Is there a gap in a qutrit chain with the moves 02 ↔ 20 and 12 ↔ 21?

Each site of an infinite chain has the states |0⟩, |1⟩, |2⟩, and H = Σhᵢ, where hᵢ acts on 2 consecutive sites as P₁ + P₂ + P₃, with orthogonal projectors on
P₁: 3|02⟩ − |20⟩
P₂: 2|12⟩ + |21⟩
P₃: the span of |11⟩, |22⟩
Bound Δ, the infimum of the positive spectrum over all finite defects and domain walls between zero-energy states.

All bounds are rounded outwards (lower ones down, upper ones up). The percentage width comes from the printed bounds, as does the percentage after “at least”, which is rounded down.

The moves conserve the counts N(1) and N(2). Up to period 3, the repeating patterns on which no term acts are 0, 01 and 001.

Upper bounds. H maps a finite defect in such patterns only to other shapes and positions of it, and any positive level among these is at least Δ (z is the Bloch phase per step, tried at ±1). A search of hundreds of defects for low levels gave these examples:
- …000 2 000… only hops, in steps of 1. On it 10H = 10 − 3z − 3z⁻¹. At z = 1 this is 2/5.
- …0101 2 0101… and …1010 2 1010… form a closed class, which travels in steps of 2. On it 10H = [[9,4−3z⁻¹], [4−3z,11]]. At z = −1 the lowest level is (2 − √2)/2 ≤ 0.292894.

On 3 sites, h₁+h₂ splits the strings on which it acts into connected classes:
002 020 200: [[9,−3,0], [−3,10,−3], [0,−3,1]]/10, eigenvalues 0, 7/10, 13/10
011 (and 1 more with this spectrum): 1
012 021 201: [[8,4,0], [4,11,−3], [0,−3,1]]/10, characteristic polynomial x(50x² − 100x + 41), eigenvalues 0, (10 − 3√2)/10, (10 + 3√2)/10
022 202 220: [[19,−3,0], [−3,10,−3], [0,−3,11]]/10, eigenvalues 7/10, 13/10, 2
102 120 210: [[9,−3,0], [−3,9,4], [0,4,2]]/10, characteristic polynomial x(25x² − 50x + 23), eigenvalues 0, (5 − √2)/5, (5 + √2)/5
111 (and 1 more with this spectrum): 2
112 121 211 (and 1 more with this spectrum): [[9,2,0], [2,5,2], [0,2,6]]/5, eigenvalues 3/5, 7/5, 2

A short certificate, checked exactly, is M = {h₁,h₂} + ΣᵢΣ_P aᵢ(P) Pᵢ ≥ 0, where h = ΣP:
projector | a₁, a₂ | 1 − Σa
P₁ | 1/2, 3/10 | 1/5
P₂, P₃ | 2/5, 2/5 | 1/5
The anticommutators have total weight 1 at distance 1, as in H², and farther terms commute and have products ≥ 0. So the translates of M add up to at most H² − (1/5)H, and Δ ≥ 1/5. On each class of connected states on which a term acts, M is
002 020 200: [[27,−36,9], [−36,66,−18], [9,−18,5]]/100, characteristic polynomial x(5000x² − 4900x + 273), eigenvalues 0, 0.0593, 0.921
011 (and 1 more with this spectrum): 2/5
012 021 201: [[32,52,−12], [52,89,−21], [−12,−21,5]]/100, characteristic polynomial x(2500x² − 3150x + 41), eigenvalues 0, 0.0132, 1.25
022 202 220: [[265,−72,9], [−72,50,−42], [9,−42,63]]/100, characteristic polynomial 25000x³ − 94500x² + 65165x − 2277, eigenvalues 0.0369, 0.855, 2.89
102 120 210: [[27,−33,−12], [−33,51,20], [−12,20,8]]/100, characteristic polynomial x(1250x² − 1075x + 46), eigenvalues 0, 0.0452, 0.815
111 (and 1 more with this spectrum): 14/5
112 121 211 (and 1 more with this spectrum): [[58,22,4], [22,18,16], [4,16,22]]/25, eigenvalues 0, 28/25, 14/5

Lower bounds. Let εₘ be the least nonzero level of m consecutive terms with open ends. Terms more than 1 apart commute, so their products are ≥ 0, and ‖h‖ ≤ 1. Squaring the block and adding its translates, as Knabe did, then gives Δ ≥ (mεₘ − 1)/(m − 1). Gosset and Mozgunov's weights j(m + 1 − j) on the terms give (ε₇ − 1/12) at m = 7. More flexibly, a semidefinite program makes Σᵢⱼhᵢhⱼ/(m − |i − j|) − γΣhᵢ/m + Y⊗1 − 1⊗Y ≥ 0 on the block, where Y acts on the excited states of m − 1 terms, within each class of strings that they connect. Over all translates Y cancels and only distant products are missing, so H² ≥ γH and Δ ≥ γ.
m | largest matrix | εₘ ≥ | in the class of | Knabe | Gosset–Mozgunov | unknowns in Y | γ | seconds
2 | 3 | 0.5757 | 012 | 0.1514 | 0.1514 | 4 | 0.2912 | 0.04
3 | 6 | 0.4803 | 0012 | 0.220 | 0.250 | 31 | 0.292893 | 0.08
4 | 10 | 0.4113 | 01012 | 0.215 | 0.251 | – | not run | 0.03
5 | 20 | 0.3794 | 001012 | 0.224 | 0.258 | – | not run | 0.06
6 | 35 | 0.3561 | 0101012 | 0.227 | 0.258 | – | not run | 0.1
7 | 70 | 0.3425 | 00101012 | 0.232 | 0.259 | – | not run | 0.3

What mattered at m = 3. Each version of that inequality is limited by a worst block state (uncertified), whose products at distance 0, 1, … add up to about the best γ, in units of its energy. With Y = 0 it has 17, 50, 33% of its energy on successive terms, whereas Y forces equal shares.
version | % of its energy in the leading parts of h | products by distance | γ
Y = 0 | P₁: 67, P₂: 33 | 1.000, −0.779, ≈0 | 0.220
no products beyond distance 1 | P₁: 50, P₂: 50 | 1.000, −0.707 | 0.292893
full | P₁: 50, P₂: 50 | 1.000, −0.707, ≈0 | 0.292893

So 0.292893 ≤ Δ ≤ 0.292894, a width of under 0.001% of the upper bound. The level ε₇ exceeds Δ by at least 16%.